Bound states of a network with four attractive vertices and three leads

The wires are AB, AC, BD, CE, CF, EG, FG, FI, GH, GJ, IK, JK of length 1. Half-infinite leads start at A, F and K. A continuous ψ has the energy ∫ψ′² + Σαψ(vertex)², with α = −1/2 at A, B, E and J; α = 0 at D, G, H and K; α = 1 at C; α = 3 at F and I. Count the levels λ = −κ² below the continuum, and bound them.

Bounds on λ and κ are rounded outwards (lower ones down, upper ones up), and for the supersolution κ coth κℓ is rounded down and κ/sinh κℓ up. Percentages and factors come from the printed bounds, and are rounded up.

For given vertex values, named after the vertices, the least energy is approached with ψ linear on the wires and nearly constant on the leads:

3A²/2 + 3B²/2 + 4C² + D² + 3E²/2 + 6F² + 4G² + H² + 5I² + 3J²/2 + 2K² − 2AB − 2AC − 2BD − 2CE − 2CF − 2EG − 2FG − 2FI − 2GH − 2GJ − 2IK − 2JK
= (D − B)² + (1/2)(B − 2A)² − (1/2)(A + 2C)² + (H − G)² + 6(C − E/6 − F/6)² + (4/3)(E − F/8 − 3G/4)² + (93/16)(F − 6G/31 − 16I/93)² + (63/31)(G − 2I/21 − 31J/63)² + (101/21)(I − 2J/101 − 21K/101)² + (1829/1818)(J − 1854K/1829)² + (1387/1829)K².

With one negative square, there is exactly one negative level.

Cutting every wire at its midpoint lowers all levels, and forcing ψ = 0 at a vertex's neighbours raises the lowest. Either way, each attractive vertex is left at the centre of a star, whose κ solves one equation.

vertex | cut star | pinned star
A | κ[1 + 2 tanh(κ/2)] = 1/2, κ ≤ 0.367 | unbound: Σ1/ℓ = 2 ≥ 1/2
B, E, J | κ[2 tanh(κ/2)] = 1/2, κ ≤ 0.723 | unbound: Σ1/ℓ = 2 ≥ 1/2

So λ₁ ≥ −0.523. No pinned star binds, though the network does.

For given vertex values, the least energy plus κ²∫ψ² is a quadratic form. Its matrix Q has the diagonal α + κ×(leads) + Σκ coth κℓ and the off-diagonals −κ/sinh κℓ. At κ = 0.33, (κ coth κℓ, κ/sinh κℓ) is (1.036, 0.983) for ℓ = 1. Rounded down and applied to (38, 59, 14, 56, 15, 4, 9, 9, 2, 9, 5), Q gives

A: 1.902×38 − 0.983×(59 + 14) = 0.517
B: 1.572×59 − 0.983×(38 + 56) = 0.346
C: 4.108×14 − 0.983×(38 + 15 + 4) = 1.481
D: 1.036×56 − 0.983×59 = 0.019
E: 1.572×15 − 0.983×(14 + 9) = 0.971
F: 6.438×4 − 0.983×(14 + 9 + 2) = 1.177
G: 4.144×9 − 0.983×(15 + 4 + 9 + 9) = 0.925
H: 1.036×9 − 0.983×9 = 0.477
I: 5.072×2 − 0.983×(4 + 5) = 1.297
J: 1.572×9 − 0.983×(9 + 5) = 0.386
K: 2.402×5 − 0.983×(2 + 9) = 1.197

Such a positive vector with no negative row (a supersolution) makes Q positive semidefinite, so λ₁ ≥ −0.1089. In general Q has one negative pivot for each level below −κ². Take the pivots from A to K.

At κ = 0.313 they are 1.88, 1.05, 3.33, 0.040, 0.763, 4.77, 2.01, 0.550, 4.70, 0.628, 0.368, and at 0.312 the negative one is K's −0.14, so −0.09797 ≤ λ₁ ≤ −0.09734.

Against that upper bound, κ² of the deepest cut star overstates the binding energy by at most a factor of 5.4, and the supersolution, with κ set just above the numerical ground state's, overstates it by at most 12%.

With R the inverse of the zero-energy form's matrix, changing one α by −1/Rᵥᵥ makes that form singular, and a level passes through zero.

vertex | α | Rᵥᵥ | the count becomes
A | −1/2 | −1530/1387 | 0 for α ≥ 311/765 ≈ 0.407
B | −1/2 | −2.4124 | 0 for α ≥ about −0.0855
C | 1 | 0.2242 | 2 for α < about −3.46
D | 0 | −1.412 | 0 for α ≥ about 0.708
E | −1/2 | 1.415 | 2 for α < about −1.21
F | 3 | 324/1387 | 2 for α < −415/324 ≈ −1.28
G | 0 | 1.094 | 2 for α < about −0.914
H | 0 | 2.094 | 2 for α < about −0.478
I | 3 | 384/1387 | 2 for α < −235/384 ≈ −0.612
J | −1/2 | 2.349 | 2 for α < about −0.926
K | 0 | 1.319 | 2 for α < about −0.758